Rydberg blockade on a king's graph with vacancies (50 atoms), at detuning Δ = 2

50 atoms sit on a square grid of spacing 1 (dots are empty):
  .  1  2  3  4  5  6  7
  .  8  .  .  9 10 11 12
 13 14  . 15 16 17 18 19
 20 21 22  . 23 24 25 26
 27 28 29 30 31 32 33 34
 35  . 36  . 37 38  . 39
  . 40 41  . 42 43 44 45
 46 47 48 49  .  .  . 50
A radius of 1.6 blockades 128 pairs. No such pair may be doubly excited. In units of half the Rabi frequency, H = −Σ σˣᵢ − Δk on the allowed configurations, where k counts excited atoms and Δ = 2. Bound the lowest energy E₀.

Bounds, including those on Hψ/ψ, ⟨k⟩ and the cliques' levels, are rounded outwards (lower ones down, upper ones up). Widths come from the printed bounds.

Keeping the blockade only inside the cliques {1,2,8}, {3,4}, {5}, {6,7,11,12}, {9,10,16,17}, {13,14,20,21}, {15,22}, {18,19,25,26}, {23,24,31,32}, {27,28,35}, {29,30,36}, {33,34,39}, {37,38,42,43}, {40,46,47}, {41,48,49}, {44,45,50} enlarges the space, which can only lower the energy. Each clique is then a superatom whose drive grows as √size, with lowest level −(2 + √(4 + 4×4))/2 > −3.237, −(2 + √(4 + 4×3))/2 = −3, −(2 + √(4 + 4×2))/2 > −2.733 and −(2 + √(4 + 4×1))/2 > −2.415, so E₀ ≥ −6×3.237 − 7×3 − 2×2.733 − 2.415 = −48.303. Keeping it inside the larger parts {1…25} and {26…50}, with 11,729 and 22,504 states, certified diagonalization gives E₀ ≥ −21.200 − 23.668 = −44.868.

Off-diagonal elements are ≤ 0, so E₀ ≥ min Hψ/ψ for any ψ > 0 (Barta). The N(k) configurations with k excitations leave at most F(k) atoms free to be excited. Take ψ = 0.95ᵏ. Then Hψ/ψ (last column) is lowest for an excited set that leaves the most free:
k | N | F | −k/0.95 − 2k − 0.95F ≥
0 | 1 | 50 | −47.5
1 | 50 | 47 | −47.71
2 | 1097 | 44 | −47.91
3 | 13,966 | 41 | −48.11
4 | 114,984 | 38 | −48.32
5 | 646,070 | 35 | −48.52
6 | 2,549,347 | 32 | −48.72
7 | 7,166,245 | 29 | −48.92
8 | 14,419,907 | 26 | −49.13
9 | 20,721,942 | 23 | −49.33
10 | 21,082,955 | 20 | −49.53
11 | 14,951,188 | 17 | −49.73
12 | 7,206,690 | 14 | −49.94
13 | 2,268,027 | 10 | −49.19
14 | 435,762 | 7 | −49.39
15 | 45,031 | 4 | −49.59
16 | 1820 | 0 | −48.85
So this ψ gives E₀ ≥ −49.94. From above, ψ = 1.6ᵏ weights the rows by N×2.56ᵏ, mostly k = 8 (1.2%), k = 9 (4.5%), k = 10 (11.7%), k = 11 (21.3%), k = 12 (26.3%), k = 13 (21.2%), k = 14 (10.4%) and k = 15 (2.8%). The unrounded weights give ⟨k⟩ ≥ 11.868, so E₀ ≤ −(2 + 2/1.6)⟨k⟩ ≤ −38.57.

Now let ψ be any function of k. Barta gives E₀ ≥ −49.54 if every ratio r(k) = ψ(k+1)/ψ(k) has F(k)r(k) ≤ 49.54 − 2k − k/r(k−1). Rounding each down:
  r(0) = 49.54/50 → 0.9908
  r(1) = (49.54 − 2 − 1/0.9908)/47 → 0.99
  r(2) = (49.54 − 4 − 2/0.99)/44 → 0.989
  r(3) = (49.54 − 6 − 3/0.989)/41 → 0.9879
  then 0.9866, 0.9849, 0.9827, 0.9798, 0.9759, 0.9703, 0.9616, 0.9471, 0.9192, 0.9397, 0.9488, 0.9326
and finally 49.54 − 32 − 16/0.9326 ≈ 0.38 ≥ 0. This is a tridiagonal eigenproblem with squared off-diagonals (k+1)F(k) = 50, 94, 132, 164, 190, 210, 224, 232, 234, 230, 220, 204, 182, 140, 105, 64. Rayleigh's upper bound replaces F(k) by its mean (k+1)N(k+1)/N(k), giving 50, 87.8, 115, 132, 140, 142, 138, 129, 116, 102, 85.8, 69.4, 53.2, 37.7, 23.3, 10.3.

Barta's and Rayleigh's bounds, each optimized separately, with parameters counted after symmetry and widths relative to the 6.71 that driving provably gains below −32:
  ψ(k), from the two tridiagonal eigenvalues (16 parameters): [−49.54, −38.71], 161%
The larger parts do better from below, and narrow that to [−44.868, −38.71], 92%.

Elsewhere ψ(k) gives [−10.77, −9.73] at Δ = −4, [−28.86, −22.12] at Δ = 0 and [−323.12, −320.51] at Δ = 20. For large Δ the ends approach −16Δ − 64/Δ and −16Δ − 10.3/Δ.